Testing second-order perturbation theory for a linear rotor in an axial field

A linear rotor has H = L² + V with V = 6 cos²θ, in units of its rotational constant. E₀ is its lowest energy with L_z = 2. Let C be the energy through second order in P = V. First order is too high and the second-order term is negative, which suggests E₀ ≥ C. Prove or refute this.

Bounds are rounded outwards (lower ones down, upper ones up), energy variances are rounded up, and in the proof C is rounded towards E₀. Gaps and percentages come from the rounded numbers as printed.

Writing ψ = f(θ) sin²θ e^(2iϕ) turns H into −∇² + V on f, where ∇²f = f″ + 5f′ cot θ, with weight sin⁵θ, and V gains the constant 6. With c = cos θ ∈ [−1, 1] and the constant 6 included, V = 6c² + 6.

Without P = 6c² the state is φ = 1, at energy 6. Averaging over the normalized measure, ⟨cⁿ⁺²⟩/⟨cⁿ⟩ = (n + 1)/(n + 7) and odd moments vanish, so ⟨c²⟩ = 1/7 and ⟨c⁴⟩ = 1/21. Then the first order is ⟨6c²⟩ = 6/7. The correction gφ solves −∇²g = 6/7 − 6c², and matching powers gives g = −3c²/7. The second order is
  ⟨g(P − 6/7)⟩ = ⟨−18c⁴/7 + 18c²/49⟩ = −6/49 + 18/343 = −24/343
so C = 6 + 6/7 − 24/343 = 2328/343 < 6.78718.

Let E₁ be the next level in this sector. Without V, level n is n(n + 5). Since
  V − 6 = 6c² ≥ 0
min–max gives E₁ ≥ 6 + 6 = 12. If E₁ ≥ ρ, then (H − E₀)(H − ρ) ≥ 0, so a state of mean energy η < ρ and variance σ² gives Temple's bounds η − σ²/(ρ − η) ≤ E₀ ≤ η.

For f = 1 − 3c²/8, (H − 7)f = −9c⁴/4 + 9c²/8 − 1/4. Averaging over the normalized measure, ⟨cⁿ⁺²⟩/⟨cⁿ⟩ = (n + 1)/(n + 7) and odd moments vanish, so ⟨c²⟩ = 1/7, ⟨c⁴⟩ = 1/21, ⟨c⁶⟩ = 5/231 and ⟨c⁸⟩ = 5/429. Then
  ‖f‖² = ⟨9c⁴/64 − 3c²/4 + 1⟩ = 3/448 − 3/28 + 1 = 403/448
  (f, (H − 7)f) = ⟨27c⁶/32 − 171c⁴/64 + 39c²/32 − 1/4⟩ = 45/2464 − 57/448 + 39/224 − 1/4 = −911/4928
  ‖(H − 7)f‖² = ⟨81c⁸/16 − 81c⁶/16 + 153c⁴/64 − 9c²/16 + 1/16⟩ = 135/2288 − 135/1232 + 51/448 − 9/112 + 1/16 = 2909/64064
so η = 7 + (−911/4928)/(403/448) = 30120/4433 and σ² = (2909/64064)/(403/448) − (911/4433)² < 0.00825. Thus E₀ ≥ 30120/4433 − 0.00825/(12 − 30120/4433) > 6.79291. That exceeds C, so the claim is true here.

So 6.79291 ≤ E₀ ≤ 6.79450, a gap of 0.023% of the height above the bottom of the well. Numerically (uncertified) E₀ ≈ 6.794253. On the same scale the lower bound misses it by 0.020%, and the upper by 0.0036%. C ≈ 6.787172 lies below the numerical E₀ by 0.10% of that scale.